A one-dimensional cluster A₃B₂ with contact forces

The real line holds three bosons A of mass 3 and two bosons B of mass 1. H = Σpᵢ²/2mᵢ + Σgᵢⱼδ(xᵢ − xⱼ) over ten pairs (ħ = 1), where g(AA) = −2, g(AB) = −3 and g(BB) = −2. Is A₃B₂ stable, and where is the bottom E of its spectrum?

Decimal bounds, including those on the margin of stability, are rounded outwards (lower ones down, upper ones up). Percentages come from the printed bounds.

A pair of reduced mass μ has the cusp exp(−κ|x|), with κ = −μg: κ(AA) = 2 × 3/2 = 3, κ(AB) = 3 × 3/4 = 9/4 and κ(BB) = 2 × 1/2 = 1. So A₂ is bound at −½ × 3 × 2 = −3, AB is bound at −½ × 9/4 × 3 = −27/8 and B₂ is bound at −½ × 1 × 2 = −1.

Hall–Post: the internal kinetic energy is the sum of the pairs' relative ones with weights (mᵢ + mⱼ)/11, and each weight divides that pair's energy. That gives E ≥ −3 × 3/(6/11) − 6 × (27/8)/(4/11) − 1/(2/11) = −1243/16 = −77.6875.

Barta: E is at least the least Hψ/ψ of any positive ψ. The product ψ of the ten cusps cancels every δ, and decays in each gap at the rate a = Σκ of the pairs spanning it. With vᵢ = −∂ᵢ ln ψ/mᵢ, the six orderings up to reflection have
ordering | a | v | Hψ/ψ = −Σ½mv² | probability, rounded to sum to 1
AAABB | 21/2, 15, 27/2, 31/4 | −7/2, −3/2, 1/2, 23/4, 31/4 | −147/8 − 27/8 − 3/8 − 529/32 − 961/32 = −1099/16 | 0.2042
AABAB | 21/2, 15, 55/4, 31/4 | −7/2, −3/2, 5/4, 2, 31/4 | −147/8 − 27/8 − 25/32 − 6 − 961/32 = −937/16 | 0.2004
AABBA | 21/2, 15, 55/4, 21/2 | −7/2, −3/2, 5/4, 13/4, 7/2 | −147/8 − 27/8 − 25/32 − 169/32 − 147/8 = −739/16 | 0.1479
ABAAB | 21/2, 55/4, 55/4, 31/4 | −7/2, −13/4, 0, 2, 31/4 | −147/8 − 169/32 − 6 − 961/32 = −955/16 | 0.2187
ABABA | 21/2, 55/4, 55/4, 21/2 | −7/2, −13/4, 0, 13/4, 7/2 | −147/8 − 169/32 − 169/32 − 147/8 = −757/16 | 0.0807
BAAAB | 31/4, 55/4, 55/4, 31/4 | −31/4, −2, 0, 2, 31/4 | −961/32 − 6 − 6 − 961/32 = −1153/16 | 0.1481
The least value, in BAAAB, proves E ≥ −1153/16 = −72.0625. The probabilities go as 1/Πa, halved for ABABA and BAAAB with no separate mirror image, and averaging with their unrounded values gives E ≤ −60.1365.

The v need not be a gradient. Squaring ∂ᵢ + mᵢvᵢ proves E ≥ −max Σ½mv² whenever the separation speeds of two neighbours, before and after their exchange, add up to at least −2g: 4 for AA, 6 for AB and 4 for BB. The optimum rounds to this, with v reversed and negated in mirror images.
ordering | v | Σ½mv²
AAABB | −3.39, −1.39, 0.61, 5.26, 7.26 | 60.88205
AABAB | −3.66, −1.66, 1.15, 2.5, 7.28 | 60.76225
AABBA | −3.86, −1.86, 1.1, 3.1, 4.32 | 60.9424
ABAAB | −3.94, −2.93, 0.26, 2.26, 7.15 | 60.9019
ABABA | −4.15, −3.04, 0, 3.04, 4.15 | 60.9091
BAAAB | −6.99, −2, 0, 2, 6.99 | 60.8601
In AAABB, for instance, AA has 2 × 2 = 4, AB has 4.65 + 1.35 = 6 with AABAB and BB has 2 × 2 = 4. Hence E ≥ −60.9424.

For an upper bound, let the rate in a gap depend freely on the two groups that it separates: a = 11.2 for A–A₂B₂, 7.3 for B–A₃B, 15.4 for A₂–AB₂, 14.1 for AB–A₂B and 12.8 for B₂–A₃.
ordering | probability, rounded to sum to 1 | v | Σ½mv² | contacts Σga
AAABB | 0.2186 | −56/15, −1.4, 13/15, 5.5, 7.3 | 66.74 | −22.4 − 30.8 − 38.4 − 14.6 = −106.2
AABAB | 0.1984 | −56/15, −1.4, 1.3, 34/15, 7.3 | 59.04 | −22.4 − 46.2 − 42.3 − 21.9 = −132.8
AABBA | 0.1294 | −56/15, −1.4, 1.3, 2.9, 56/15 | 49.80 | −22.4 − 46.2 − 28.2 − 33.6 = −130.4
ABAAB | 0.2167 | −56/15, −2.9, 0, 34/15, 7.3 | 59.46 | −33.6 − 42.3 − 28.2 − 21.9 = −126
ABABA | 0.0706 | −56/15, −2.9, 0, 2.9, 56/15 | 50.22 | −33.6 − 42.3 − 42.3 − 33.6 = −151.8
BAAAB | 0.1663 | −7.3, −34/15, 0, 34/15, 7.3 | 68.70 | −21.9 − 28.2 − 28.2 − 21.9 = −100.2
The unrounded entries give E ≤ −60.5175, and sums of 3, 8 and 24 such functions, with identical particles told apart and then symmetrized, give −60.5635, −60.6147 and −60.6366 (4.7 s).

Against E ≤ −60.6366, relative gaps are 28% for Hall–Post, 19% for Barta and 0.38% for the unrounded v, whose bound is −60.8670 (20 ms). Uncertified, the optimum's multipliers (and the trial state) give probability 0.234 (0.225) to AAABB, 0.214 (0.216) to ABAAB and 0.198 (0.199) to AABAB, the trial state's three likeliest orderings, while ⟨δ⟩ is 5.63 (5.71) for AA, 4.50 (4.45) for AB and 3.48 (3.44) for BB.

The same bound on the fragments gives thresholds of at least −32.6324 for B + A₃B, at least −28.9080 for A + A₂B₂, at least −16.6501 for AB + A₂B, −13 for B₂ + A₃ and at least −12.9058 for A₂ + AB₂. So A₃B₂ is stable, by at least 28.0042, or about 46% of |E|.